A quantum dot of ten unit cubes in two layers

Layer 1:
A · ·
B C D
E F ·

Layer 2:
· · ·
G H ·
I J ·

Layers are stacked along z, with x to the right and y up the page. Bound the lowest eigenvalue λ of the continuum −∇² in the union of A to J, with ψ = 0 on its surface. How much does λ rise when one cube is removed?

Bounds, including those on each rise, are rounded outwards (lower ones down, upper ones up). Gaps and rises come from the printed bounds.

Enlarging the dot lowers λ, so the enclosing 3×3×2 box gives λ ≥ π²(1/9 + 1/9 + 1/4) ≥ 4.660. The ball of the same volume 10, with a radius just under 1.3366, lies lower too (Faber–Krahn), so λ ≥ π²/1.3366² ≥ 5.524. Along a wall-to-wall chord of length ℓ, the kinetic energy is at least π²/ℓ² per unit probability. Summed over the axis-parallel chords through a point, 1/ℓ² is 1/9 + 1/9 + 1/4 = 17/36 in B; 1/9 + 1/4 + 1/4 = 11/18 in C and E; 1/4 + 1/4 + 1/4 = 3/4 in F, G, H, I and J; 1/9 + 1 + 1 = 19/9 in A and D. So λ ≥ 17π²/36 ≥ 4.660.

A plane section, which costs at least its own lowest level (certified separately), can replace two of the chords. Each cube then pays for its section and for the chord normal to it.

normal | sections and their lower bounds | a cheapest cube | λ ≥
x | ABEGI 4.69; CFHJ 4.93; D 19.73 | B: 4.69 + π²/9 | 5.78
y | BCDGH 4.69; EFIJ 4.93; A 19.73 | B: 4.69 + π²/9 | 5.78
z | ABCDEF 4.47; GHIJ 4.93 | B: 4.47 + π²/4 | 6.93

The inscribed 2×2×2 box BCEFGHIJ gives λ ≤ 3π²/4 ≤ 7.403. A better trial state mixes the normalized ground states of three boxes, each extended by zero: u₁ on BCEFGHIJ (2×2×2, level 7.403), u₂ on ABE (1×3×1, level 20.84) and u₃ on BCD (3×1×1, level 20.84). Where they overlap, (∫uᵢuⱼ, ∫∇uᵢ·∇uⱼ) is (0.291, 1.77) for u₁u₂ and u₁u₃; (0.256, 3.10) for u₂u₃. These are rounded to the safe side, and ψ = 100u₁ + 3u₂ + 3u₃ has ∫ψ² ≥ 10371.808 and ∫|∇ψ|² ≤ 76584.92, so λ ≤ 7.384.

Hersch's method gives each shared face its own number p, and adds p∫ψ² over that face to the energy on one side and −p∫ψ² on the other, which changes nothing in total. Each cube then separates into intervals with these Robin coefficients at their ends (∞ at walls), and λ is at least the lowest cube's level. The table gives each interval's two coefficients and its ground state, with rounded constants and coordinates measured within the cube, and adds up the exact levels, each rounded down.

cube | x ends: ground state | y | z | level ≥
A | (∞, ∞): sin(πx) | (−3.55, ∞): sinh(3.54(1−y)) | (∞, ∞): sin(πz) | 9.86 − 12.57 + 9.86 = 7.15
B | (∞, 0.17): sin(1.67x) | (0.01, 3.55): sin(1.24(1−y) + 0.34) | (∞, 0.18): sin(1.68z) | 2.79 + 1.54 + 2.81 = 7.14
C | (−0.17, 3.55): sin(1.12(1−x) + 0.30) | (0.27, ∞): sin(1.73(1−y)) | (∞, 0.24): sin(1.71z) | 1.24 + 2.97 + 2.92 = 7.13
D | (−3.55, ∞): sinh(3.54(1−x)) | (∞, ∞): sin(πy) | (∞, ∞): sin(πz) | −12.57 + 9.86 + 9.86 = 7.15
E | (∞, −0.1): sin(1.50x) | (∞, −0.01): sin(1.56y) | (∞, −0.01): sin(1.56z) | 2.26 + 2.44 + 2.44 = 7.14
F | (0.1, ∞): sin(1.63(1−x)) | (∞, −0.27): sin(1.38y) | (∞, 0.06): sin(1.61z) | 2.66 + 1.89 + 2.58 = 7.13
G | (∞, −0.03): sin(1.55x) | (0.09, ∞): sin(1.63(1−y)) | (−0.18, ∞): sin(1.45(1−z)) | 2.40 + 2.64 + 2.09 = 7.13
H | (0.03, ∞): sin(1.59(1−x)) | (0.1, ∞): sin(1.63(1−y)) | (−0.24, ∞): sin(1.40(1−z)) | 2.52 + 2.66 + 1.96 = 7.14
I | (∞, −0.04): sin(1.54x) | (∞, −0.09): sin(1.51y) | (0.01, ∞): sin(1.58(1−z)) | 2.38 + 2.28 + 2.48 = 7.14
J | (0.04, ∞): sin(1.60(1−x)) | (∞, −0.1): sin(1.50y) | (−0.06, ∞): sin(1.53(1−z)) | 2.54 + 2.26 + 2.34 = 7.14

Hence λ ≥ 7.13, set by C, F and G, which beats the planes' 6.93. Subdividing tightens this. Each row below uses the optimal p on its grid for the lower bound, and Rayleigh–Ritz with piecewise triquadratic functions for the upper one. Graded parts grow as 1:3:5 from both ends.

parts per side | numbers p | functions | lower | upper | gap/upper | time
1 | 14 | 31 | 7.15 | 7.36 | 2.9% | 10 ms
2 equal | 176 | 415 | 7.194 | 7.287 | 1.3% | 40 ms
4 equal | 1664 | 4159 | 7.231 | 7.275 | 0.60% | 0.4 s
4 graded | 1664 | 4159 | 7.243 | 7.272 | 0.40% | 0.5 s
6 graded | 5904 | 15071 | 7.255 | 7.270 | 0.21% | 3.2 s

Removing a cube can only raise λ. The same method encloses the new level, here for six of the cubes, favouring the well-occupied ones, beside the (uncertified) probability that each held before. Rises are measured from [7.255, 7.270].

removed | probability | lower | upper | rise
A | 0.1% | 7.322 | 7.337 | 0.71% to 1.2%
B, which cuts off A | 14% | 10.19 | 10.45 | 40% to 45%
C, which cuts off D | 14% | 10.30 | 10.53 | 41% to 46%
F | 12% | 10.09 | 10.35 | 38% to 43%
H | 12% | 10.19 | 10.43 | 40% to 44%
J | 12% | 9.95 | 10.21 | 36% to 41%